Sharing the kinetic energy among the terms of the potential ln r + r^(3/2) in four dimensions

In the continuum in four dimensions, H = −∇² + V(r) (ħ = 1, mass ½), with V(r) = ln r + r^(3/2). Bound the lowest level E for ℓ = 0, ℓ = 2 and ℓ = 4 by splitting H into two one-term problems. Errors, in brackets, are relative to the kinetic energy.

Bounds are rounded outwards (lower ones down, upper ones up), and the scaled levels ε are rounded down. Errors come from the printed numbers.

Give each term a share x of T = −∇². The lowest level of a sum is at least the sum of the lowest levels, which by scaling are [ε − ½ ln(1/x)] for ln r and x^(3/7) ε for r^(3/2). Each ε is the level for coefficients of unit size. It depends on λ, where the centrifugal term is (λ² − ¼)/r². Validated node counts bound ε from below. The best shares make ⟨T⟩ equal in the pieces' own ground states. Next, λ²/r² can have its own shares y, so that a piece's kinetic part is proportional to x(−d²/dr² − 1/(4r²)) + yλ²/r², and its own λ is λ√(y/x). The best y make the pieces agree on ⟨1/r²⟩ too. Moments are uncertified, as is a piece's slack, which is its energy in the true state minus its lowest level. Errors are measured from the middle of the true level's interval.

For ℓ = 0, λ = 1, and the true level has 3.793785 < E < 3.793786, ⟨T⟩ ≈ 1.80 and ⟨1/r²⟩ ≈ 0.959. With ε = 1.38618 and 3.49335, equal shares give 1.040 + 2.596, or E ≥ 3.63 (9.1%), and ⟨T⟩ ≈ 1.00 and 2.22. Shares 0.277 and 0.723 give 0.74431 + 3.03999, or E ≥ 3.7843 (0.53%), with ⟨T⟩ ≈ 1.81 and 1.80, and ⟨1/r²⟩ ≈ 1.05 and 0.927. With both kinds of share:
term | x | y | own λ | ε | level | ⟨1/r²⟩ | share of slack
ln r | 0.22 | 0.327 | 1.2192 | 1.50594 | 0.74888 | 0.960 | 78%
r^(3/2) | 0.78 | 0.673 | 0.92888 | 3.38353 | 3.04176 | 0.960 | 22%
This sums to E ≥ 3.7906 (0.18%), so y removes 66% of the error. The radial function exp(−½(r/b)²) has ⟨H⟩ ≈ 2/b² + 0.211392 + ln b + 1.60836b^(3/2). At b = 1.05 that is 1.8141 + 0.2602 + 1.7305, so E ≤ 3.805 (0.62%). The radial function exp(−½(r/b)^1.8) has ⟨H⟩ ≈ 1.613132/b² + 0.309415 + ln b + 1.888597b^(3/2). At b = 0.946 that is 1.802551 + 0.253902 + 1.737705, so E ≤ 3.79416 (0.021%).

For ℓ = 2, λ = 3, and the true level has 7.1949214 < E < 7.1949215, ⟨T⟩ ≈ 3.04 and ⟨1/r²⟩ ≈ 0.260. With ε = 2.15784 and 6.4089, equal shares give 1.811 + 4.762, or E ≥ 6.57 (21%), and ⟨T⟩ ≈ 1.00 and 4.08. Shares 0.164 and 0.836 give 1.25390 + 5.93531, or E ≥ 7.1892 (0.19%), with ⟨T⟩ ≈ 3.05 and 3.04, and ⟨1/r²⟩ ≈ 0.274 and 0.257. With both kinds of share:
term | x | y | own λ | ε | level | ⟨1/r²⟩
ln r | 0.11 | 0.18 | 3.8376 | 2.36121 | 1.2575725 | 0.260
r^(3/2) | 0.89 | 0.82 | 2.8796 | 6.24067 | 5.9366469 | 0.260
This sums to E ≥ 7.19421 (0.023%), so y removes 88% of the error. The radial function r² exp(−½(r/b)^1.8) has ⟨H⟩ ≈ 3.0174571/b² + 0.763865 + ln b + 3.41380226b^(3/2). At b = 0.996 that is 3.0417424 + 0.7598570 + 3.3933399, so E ≤ 7.194940 (0.00061%).

For ℓ = 4, λ = 5, and the true level has 10.159257 < E < 10.159258, ⟨T⟩ ≈ 4.20 and ⟨1/r²⟩ ≈ 0.142. With ε = 2.58871 and 9.1124, equal shares give 2.242 + 6.770, or E ≥ 9.01 (27%), and ⟨T⟩ ≈ 1.00 and 5.80. Shares 0.119 and 0.881 give 1.52439 + 8.63080, or E ≥ 10.1551 (0.099%), with ⟨T⟩ ≈ 4.20 and 4.20, and ⟨1/r²⟩ ≈ 0.147 and 0.141. With both kinds of share:
term | x | y | own λ | ε | level | ⟨1/r²⟩
ln r | 0.077 | 0.127 | 6.4214 | 2.81094 | 1.528965 | 0.142
r^(3/2) | 0.923 | 0.873 | 4.8627 | 8.9315 | 8.630001 | 0.142
This sums to E ≥ 10.15896 (0.0071%), so y removes 93% of the error. The radial function r⁴ exp(−½(r/b)^1.8) has ⟨H⟩ ≈ 4.342051/b² + 1.0112495 + ln b + 4.80999b^(3/2). At b = 1.02 that is 4.173444 + 1.031052 + 4.955009, so E ≤ 10.15951 (0.0060%).